A moment hierarchy for spins 1 on a 21-site fragment of the triangular lattice

All 21 sites have spin s = 1. H = Σ J Sᵢ·Sⱼ over 39 bonds:
J = 1 on the path 3–4–…–9, the path 17–18–…–21, 1–3, 1–4, 2–8, 2–9, 4–10, 5–10, 5–11, 6–11, 6–12, 7–12, 7–13, 8–13, 10–11, 10–14, 11–12, 11–14, 11–15, 12–13, 12–15, 12–16, 13–16, 14–15, 14–17, 15–16, 15–17, 15–18, 16–18, 17–19, 19–21
It has 1.0×10¹⁰ states and 48 site symmetries. Enclose its ground-state energy E₀.

Bounds are rounded outwards (lower ones down, upper ones up). Gaps and percentages come from the printed bounds.

Luttinger–Tisza. As a matrix, J + diag(μ) ⪰ 0 for μ = 1 on {1,2,3,9,20,21}, 2 on {4…8,10,13,14,16,17,18,19} and 3 on {11,12,15}. Then H + ½Σ μSᵢ² is a sum of squares, and E₀ ≥ −½Σ μ s(s+1) = −½(6×1×2 + 12×2×2 + 3×3×2) ≥ −39.000. With s² instead, unentangled states have ⟨H⟩ ≥ −19.500.

Or split H into solvable pieces and their symmetry images, and add up the minima. S(A) sums the spins on the sites A:
  0.5 S(1,3,4)² ≥ 0; likewise S(2,8,9)² and S(19,20,21)²
  0.5 S(4,5,10)² ≥ 0; likewise S(7,8,13)² and S(17,18,19)²
  0.5 S(5,6,11)² ≥ 0; likewise S(6,7,12)², S(10,11,14)², S(12,13,16)², S(14,15,17)² and S(15,16,18)²
  0.5 S(11,12,15)² ≥ 0
Subtract the squares' s(s+1) terms, 19.5×2 = 39. So E₀ ≥ −39.

Singlets on 1–4, 2–9, 5–10, 6–11, 7–12, 8–13, 14–15, 16–18, 17–19, 20–21 give E₀ ≤ −10×2 = −20.

Matrix-product states of spin 0 keeping 10, 30, 100 and 300 multiplets (15 s) certify E₀ ≤ −27.668, −28.052, −28.125 and −28.129. From below, minimize ⟨H⟩ over moments that obey ⟨O†O⟩ ≥ 0 for O in a growing span of operators, and two commutator conditions that any ground state meets. Quadratics are Sᵢ·Sⱼ, Sᵢ×Sⱼ and the symmetric traceless tensors SᵢᵃSⱼᵇ (also with i = j). Gaps are relative to the best trial energy, −28.129:
  the identity and the 21 spins, which is Luttinger–Tisza with the best μ (33 moments, <0.1 s): E₀ ≥ −39.000, gap 39%
  + quadratics on the 39 bonds (435 moments, 0.3 s): E₀ ≥ −30.229, gap 7.5%
  + quadratics on 87 pairs within distance 2 (1208 moments, 2 s): E₀ ≥ −29.820, gap 6.0%
  + quadratics on all 210 pairs (2246 moments, 12 s): E₀ ≥ −29.674, gap 5.5%
  + ⟨[H, Sᵢ·Sⱼ×Sₖ]⟩ = 0 (2246 moments, 12 s): E₀ ≥ −29.607, gap 5.3%
  + ⟨[O†, [H, O]]⟩ ≥ 0 (2246 moments, 31 s): E₀ ≥ −29.386, gap 4.5%
So −1.3994 ≤ E₀/21 ≤ −1.3394. Entanglement gains at least −19.5 + 28.129 = 8.629, and the enclosure's width, 1.257, is 15% of that.

The quadratics gain 9.326 in reaching −29.674. That bound falls to −30.598 (10% of the gain lost) without Sᵢ·Sⱼ, falls to −35.041 (58% of the gain lost) without Sᵢ×Sⱼ and falls to −29.731 (under 1% of the gain lost) without the tensors.

Uncertified mean ⟨Sᵢ·Sⱼ⟩ in the last relaxation (trial state in brackets), for 72 of the 210 pairs:
  distance 1: −1.331 (−1.000) on 3 pairs like 1–3, −0.680 (−0.880) on 6 pairs like 1–4, −0.761 (−0.524) on 6 pairs like 4–5, −1.069 (−0.951) on 6 pairs like 5–6, −0.593 (−0.867) on 3 pairs like 5–10, −0.604 (−0.530) on 6 pairs like 5–11, −0.486 (−0.560) on 6 pairs like 6–11
  distance 2: 0.211 (0.200) on 12 pairs like 1–5
  distance 3: −0.037 (0.044) on 12 pairs like 1–6
  distance 4: −0.068 (−0.223) on 12 pairs like 1–7
The pieces' gap of 39% arises as the trial state's unrounded correlations give 0.5 S(1,3,4)² ≈ 0.24 against 0, 0.5 S(4,5,10)² ≈ 1.1 against 0, 0.5 S(5,6,11)² ≈ 0.96 against 0 and 0.5 S(11,12,15)² ≈ 1.1 against 0.

With ⟨H⟩ at most the trial energy, quadratics and commutators certify that in any ground state ⟨Sᵢ·Sⱼ⟩, averaged over the 6 pairs like 4–5, is in [−1.292, −0.168], out of [−2, 1]. Likewise S(S+1) ≤ 16.1, so the total spin is at most 3.